The order of the low levels of LiHeH₂⁵⁺ (line, R = 0.8 bohr)

Two electrons move in the continuum around fixed nuclei: Li, He, H(1) and H(2) lie on a line in that order, with spacing R, where R = 0.8. In atomic units Ĥ = h₁ + h₂ + 1/r₁₂, with h = −∇²/2 − 3/r_Li − 2/r_He − 1/r_H(1) − 1/r_H(2). Energies omit the nuclear repulsion, 1/0.8 + 2/0.8 + 6/0.8 + 2/1.6 + 3/1.6 + 3/2.4 = 15.625. The point group is C∞v, of whose rotations about the z axis only multiples of 45° are used to sort the states. Levels are numbered 1¹Σ⁺, 2¹Σ⁺, … in each sector. How much of their order can be proved?

Bounds are rounded outwards (lower ones down, upper ones up). Gaps come from the printed numbers.

The states of h below −1.17 are counted by the eigenvalues above 1 of its Birman–Schwinger kernel. Expanding that in 2024 Sturmians, with a bound on the rest, shows that eigenvalue number 31 is at most 0.97, so there are only 30: 10×σ + 6×π + 3×δ + φ. Gaussian orbitals |i⟩ approximate those, and 4×σ + 2×π more allow for correlation. Bounds on their residuals prove h ≥ Σ eᵢ|i⟩⟨i| − 1.17(1 − P), where P projects on all 38. These are the main ones used below, with their radius about the centre of charge, their mean inverse distance from each kind of centre (which shows where they sit) and their e:

orbital | √⟨r²⟩ | ⟨1/r_Li⟩ | ⟨1/r_He⟩ | ⟨1/r_H(1)⟩ | ⟨1/r_H(2)⟩ | e
1σ | 0.799 | 2.64 | 1.76 | 0.79 | 0.48 | −8.440
2σ | 0.891 | 1.53 | 1.80 | 1.38 | 0.72 | −5.888
3σ | 1.45 | 0.79 | 1.13 | 1.27 | 1.27 | −3.910
1π | 1.24 | 0.97 | 1.02 | 0.74 | 0.50 | −3.857
4σ | 1.8 | 0.90 | 0.71 | 0.59 | 0.51 | −3.070
2π | 1.8 | 0.68 | 0.68 | 0.72 | 0.61 | −2.596
5σ | 2.1 | 0.67 | 0.68 | 0.71 | 0.51 | −2.504

Without repulsion a configuration has its bare energy, the sum of its e. A state with an electron outside P is only known to lie above −8.440 − 1.17 = −9.610, a ceiling on every bound from these orbitals. Bazley's projection restores part of the repulsion: by Cauchy–Schwarz, 1/r₁₂ is at least the operator that is (Q r₁₂ Q)⁻¹ on a set Q of configurations and 0 elsewhere, so that replacement lowers every level. Here Q holds all 1444 products, and the true Ĥ in the same space gives upper bounds (38 s). Each gap is relative to the level's distance below the one-electron ion at −8.438.

level | leading configuration (uncertified) | its bare energy | lower | upper | gap
1¹Σ⁺ | (1σ)² 97% | −8.440 − 8.440 = −16.880 | −15.357 | −15.249 | 1.6%
1³Σ⁺ | 1σ 2σ 98% | −8.440 − 5.888 = −14.328 | −13.441 | −13.423 | 0.36%
2¹Σ⁺ | 1σ 2σ 90% | −8.440 − 5.888 = −14.328 | −13.032 | −12.927 | 2.3%
2³Σ⁺ | 1σ 3σ 97% | −8.440 − 3.910 = −12.350 | −11.681 | −11.663 | 0.56%
3¹Σ⁺ | 1σ 3σ 89% | −8.440 − 3.910 = −12.350 | −11.541 | −11.468 | 2.4%
1³Π | 1σ 1π 98% | −8.440 − 3.857 = −12.297 | −11.478 | −11.457 | 0.70%
1¹Π | 1σ 1π 94% | −8.440 − 3.857 = −12.297 | −11.374 | −11.324 | 1.7%
3³Σ⁺ | 1σ 4σ 98% | −8.440 − 3.070 = −11.510 | −10.857 | −10.841 | 0.67%
4¹Σ⁺ | 1σ 4σ 79% | −8.440 − 3.070 = −11.510 | −10.805 | −10.770 | 1.5%
5¹Σ⁺ | (2σ)² 75% | −5.888 − 5.888 = −11.776 | −10.685 | −10.600 | 3.9%
2³Π | 1σ 2π 95% | −8.440 − 2.596 = −11.036 | −10.442 | −10.421 | 1.1%
2¹Π | 1σ 2π 92% | −8.440 − 2.596 = −11.036 | −10.420 | −10.386 | 1.7%
4³Σ⁺ | 1σ 5σ 94% | −8.440 − 2.504 = −10.944 | −10.379 | −10.361 | 0.94%

The same calculation puts every other level at −10.340 or above, so exactly 5·1 + 2·2 + 4·3 + 2·6 = 33 states lie lower, counting each level's spin and spatial degeneracy. The proved order is 1¹Σ⁺ < 1³Σ⁺ < 2¹Σ⁺ < 2³Σ⁺ < {3¹Σ⁺, 1³Π} < 1¹Π < 3³Σ⁺ < 4¹Σ⁺ < 5¹Σ⁺ < 2³Π < 2¹Π < 4³Σ⁺, with overlapping enclosures in braces. Repulsion puts 4¹Σ⁺ below 5¹Σ⁺, although 1σ 4σ starts 0.266 above (2σ)².

Separate Temple–Lehmann bounds with correlated Gaussians narrow 1¹Σ⁺ to [−15.2568914, −15.2568495], 1³Σ⁺ to [−13.424518, −13.424370] and 1³Π to [−11.460251, −11.459569]. That sharpens the order to 1¹Σ⁺ < 1³Σ⁺ < 2¹Σ⁺ < 2³Σ⁺ < 3¹Σ⁺ < 1³Π < 1¹Π < 3³Σ⁺ < 4¹Σ⁺ < 5¹Σ⁺ < 2³Π < 2¹Π < 4³Σ⁺.

Where one configuration makes up at least half of both a triplet and a singlet of the same symmetry, the best of these enclosures test Hund's rule. The means are those of the pure configuration in each spin:

configuration | levels | ⟨r₁₂⟩ | ⟨1/r₁₂⟩ | singlet − triplet | lower level
1σ 2σ | 1³Σ⁺, 2¹Σ⁺ | 1.25, 0.933 | 0.933, 1.55 | [0.392370, 0.497518] | triplet
1σ 3σ | 2³Σ⁺, 3¹Σ⁺ | 1.75, 1.70 | 0.702, 0.882 | [0.122, 0.213] | triplet
1σ 1π | 1³Π, 1¹Π | 1.34, 1.21 | 0.875, 1.07 | [0.085569, 0.136251] | triplet
1σ 4σ | 3³Σ⁺, 4¹Σ⁺ | 1.68, 1.66 | 0.693, 0.819 | [0.036, 0.087] | triplet
1σ 2π | 2³Π, 2¹Π | 1.87, 1.85 | 0.643, 0.691 | [0.001, 0.056] | triplet